Spectral gap of a quantum graph with 14 vertices and 15 wires

The wires are AB, AC, AH, BE, BK, CD, CL, DF, DG, FG, FH, GI, HM, IJ, IN of length 1. The Hamiltonian is −d²/dx², with ψ continuous and outgoing slopes that add up to zero at each vertex, so λ₁ = 0. Bound the gap λ₂. How far does it fall when a wire is cut at its midpoint?

Bounds are rounded outwards (lower ones down, upper ones up). Percentages and ratios come from the printed bounds.

Cutting AB, BE, BK, CL, GI, HM, IJ or IN disconnects the graph, so rearrangement compares it only with an interval of the same length 15 (Nicaise): λ₂ ≥ π²/225 ≥ 0.0438.

From above, take ψ linear on each wire, with A = −5, B = −9, C = −2, D = 2, E = −10, F = 2, G = 5, H = −2, I = 10, J = 11, K = −10, L = −2, M = −2, N = 11.

wire | ℓ | ∫ψ′² | ∫ψ | ∫ψ²
AB | 1 | 16 | −7 | 151/3
AC | 1 | 9 | −7/2 | 13
AH | 1 | 9 | −7/2 | 13
BE | 1 | 1 | −19/2 | 271/3
BK | 1 | 1 | −19/2 | 271/3
CD | 1 | 16 | 0 | 4/3
CL | 1 | 0 | −2 | 4
DF | 1 | 0 | 2 | 4
DG | 1 | 9 | 7/2 | 13
FG | 1 | 9 | 7/2 | 13
FH | 1 | 16 | 0 | 4/3
GI | 1 | 25 | 15/2 | 175/3
HM | 1 | 0 | −2 | 4
IJ | 1 | 1 | 21/2 | 331/3
IN | 1 | 1 | 21/2 | 331/3
all | 15 | 113 | 1/2 | 1730/3

With its mean removed, λ₂ ≤ 113/(1730/3 − (1/2)²/15) = 2260/11533 ≤ 0.1960.

On all such functions, ∫ψ′² − 0.18∫ψ² has the diagonal (2.82, 2.82, 2.82, 2.82, 0.94, 2.82, 2.82, 2.82, 2.82, 0.94, 0.94, 0.94, 0.94, 0.94) and the off-diagonals −1.03 for ℓ = 1. Of its pivots 2.82, 2.44, 2.39, 2.38, 0.493, 2.37, 1.45, 1.25, 1.83, 0.362, −0.175, 1.45, 0.857, 0.068, one is negative, so these functions' gap exceeds 0.18. The rest of a general ψ vanishes at the vertices, adds its energy without a cross term, and costs at least π². By Cauchy–Schwarz, 1/λ₂ ≤ 1/0.18 + 1/π², so λ₂ ≥ 0.1767. Dividing the wires into equal elements, the same two arguments give:

length | nodes | lower | upper | width/upper | time
1 | 14 | 0.1911 | 0.1949 | 1.9% | 2 ms
1/2 | 29 | 0.19162 | 0.19257 | 0.49% | 2 ms
1/4 | 59 | 0.19175 | 0.19199 | 0.13% | 3 ms
1/8 | 119 | 0.191784 | 0.191843 | 0.031% | 10 ms

On a wire of length ℓ, a solution of energy k² is fixed by its end values, which allows an exact count. The number of levels below k² is Σ⌊kℓ/π⌋ plus the number of negative Gaussian pivots of the vertex matrix with diagonal Σ cot kℓ and off-diagonals −1/sin kℓ.

Here every kℓ is below π, so only the pivots count.

k | pivots, A to N | count
0.43794 | 6.41, 5.54, 5.40, 5.38, 1.10, 5.37, 3.22, 2.69, 3.99, 0.743, −0.671, 2.59, 1.81, 3.5×10⁻⁵ | 1
0.43795 | 6.41, 5.54, 5.40, 5.38, 1.10, 5.37, 3.22, 2.69, 3.99, 0.743, −0.671, 2.59, 1.81, −6.6×10⁻⁵ | 2

The count alone gives 0.1917914 ≤ λ₂ ≤ 0.1918003, and its lower bound is 4.4 times the first one.

A cut only removes a constraint, so it cannot raise λ₂. The same count is repeated for each wire that lies on a loop.

cut | trial ψ at its vertices | new λ₂ ≥ | new λ₂ ≤ | change of midpoint
CD | −2, 2 | 0.10755 | 0.10756 | −44%
FH | 2, −2 | 0.10755 | 0.10756 | −44%
AC | −5, −2 | 0.11622 | 0.11623 | −39%
AH | −5, −2 | 0.11622 | 0.11623 | −39%
DG | 2, 5 | 0.14723 | 0.14724 | −23%
FG | 2, 5 | 0.14723 | 0.14724 | −23%
DF | 2, 2 | 0.19179 | 0.19180 | unresolved

Among these, the largest fall is 44%, for CD or FH.